Making a bootstrap see the offset charge of a loop of three Josephson junctions

Superconducting islands 1 and 2 and the ground, 0, are joined by the junctions 1–0, 1–2 and 2–0. A junction of the default area, 1, has capacitance C and Josephson energy 0.5, in units of e²/2C. H = 4(n − g)ᵀc⁻¹(n − g) + V, where c is the capacitance matrix in units of C, nⱼ = −i ∂/∂φⱼ counts Cooper pairs, with no cut-off, the offset charges are g = (0.1, 0.25), and
  V = −0.5 cos φ₁ − 0.5 cos φ₂ − 0.5 cos(φ₁ − φ₂).
Bound the ground energy E₀.

Bounds, including those on the charging energy, ε and the shift, are rounded outwards (lower ones down, upper ones up). Gaps and percentages come from the printed numbers.

Here c = [2, −1; −1, 2], so the charging energy at g = 0 is (8n₁² + 8n₁n₂ + 8n₂²)/3. With the offsets it is (400n₁² + 400n₁n₂ + 400n₂² − 180n₁ − 240n₂ + 39)/150. With uⱼ = exp(iφⱼ), n − g has the same commutators as n, so squares alone can't prove more than the ground energy at g = 0. But charges are integers, which makes each of these products P nonnegative:
  n₁(n₁ − 1), n₂(n₂ − 1), (n₁ + n₂)(n₁ + n₂ − 1), (n₁ − n₂)(n₁ − n₂ + 1)

Subtracting
  0.2n₂(n₂ − 1) + 0.9(n₁ + n₂)(n₁ + n₂ − 1)
leaves the charging energy (265n₁² + 130n₁n₂ + 235n₂² − 45n₁ − 75n₂ + 39)/150, which is at least 0.2161 for all real n. Its offset can only raise the energy, so E₀ ≥ 0.2161 + min ε, where ε is the local energy of any exp F under (53n₁² + 26n₁n₂ + 47n₂²)/30 + V. Take
  F = 0.25 cos φ₁ + 0.28 cos φ₂ + 0.17 cos(φ₁ − φ₂)
  ∂₁F = −0.25 sin φ₁ − 0.17 sin(φ₁ − φ₂)
  ∂₂F = −0.28 sin φ₂ + 0.17 sin(φ₁ − φ₂)
  ε = (−91359 − 67368 cos φ₁ − 70800 cos φ₂ + 33125 cos 2φ₁ + 18200 cos(φ₁ + φ₂) − 66600 cos(φ₁ − φ₂) + 36848 cos 2φ₂ + 34000 cos(2φ₁ − φ₂) + 32368 cos(φ₁ − 2φ₂) + 21386 cos(2φ₁ − 2φ₂))/600000
A sum of squares proves ε ≥ −0.41, so E₀ ≥ −0.1939. On the charge states (−1, 1), (0, 0), (0, 1), (1, −1), (1, 0),
  H = [379/150, −0.25, −0.25, 0, 0; −0.25, 0.26, −0.25, −0.25, −0.25; −0.25, −0.25, 199/150, 0, −0.25; 0, −0.25, 0, 499/150, −0.25; 0, −0.25, −0.25, −0.25, 259/150],
and the vector (0.13, 1, 0.27, 0.09, 0.21) gives E₀ ≤ 0.086.

Level L imposes ⟨O†O⟩ ≥ 0 on products of up to L of V's exponentials, or up to L − 1 and one charge, and ⟨O†PO⟩ ≥ 0 on products of up to L − 1. The duals are checked exactly. The gap is the distance to the best upper bound, relative to the shift E₀(g) − E₀(0) ≈ 0.209.

L | free moments | lower bound without P | with P | gap | seconds
1 | 20 | −0.31 | −0.19 | 1.1 | 0.03
2 | 98 | −0.1671 | 0.0372 | 0.037 | 0.4
3 | 248 | −0.163617 | 0.044876 | 3.8×10⁻⁴ | 7

A trial state with all |nⱼ| ≤ 15 gives E₀ ≤ 0.044955. At g = 0, the last bound without P and a similar trial state put E₀(0) in [−0.163617, −0.163592], so the shift lies in [0.208468, 0.208572]. At level 2 the heaviest term with P is about 1.2 O†PO, with P = (n₁ + n₂)(n₁ + n₂ − 1) and O ≈ 1 − 0.1u₂⁻¹ − 0.1u₁⁻¹, rounded to tenths and without any smaller terms.

kept at level 2 (selected cases) | lower bound | part of the full gain
no P | −0.1671 | 0%
only ⟨P⟩ ≥ 0 | −0.0300 | 67.1%
only single islands' P | 0.0078 | 85.6%
only P = n₁(n₁ − 1) | −0.1509 | 7.9%
only P = n₂(n₂ − 1) | −0.0653 | 49.8%
only P = (n₁ + n₂)(n₁ + n₂ − 1) | 0.0255 | 94.3%
everything | 0.0372 | 100%

The last optimum without P has ⟨n⟩ = g, and its least ⟨P⟩ is ⟨(n₁ + n₂)(n₁ + n₂ − 1)⟩ = −0.18, which no integer charge allows.

As the first offset varies, with the products P shifted to follow it:

g₁ | E₀, from level 2 and a trial state
0 | [−0.0327, −0.0259]
0.2 | [0.133, 0.144]
0.4 | [0.253, 0.265]
0.6 | [0.0832, 0.0922]
0.8 | [−0.0535, −0.0471]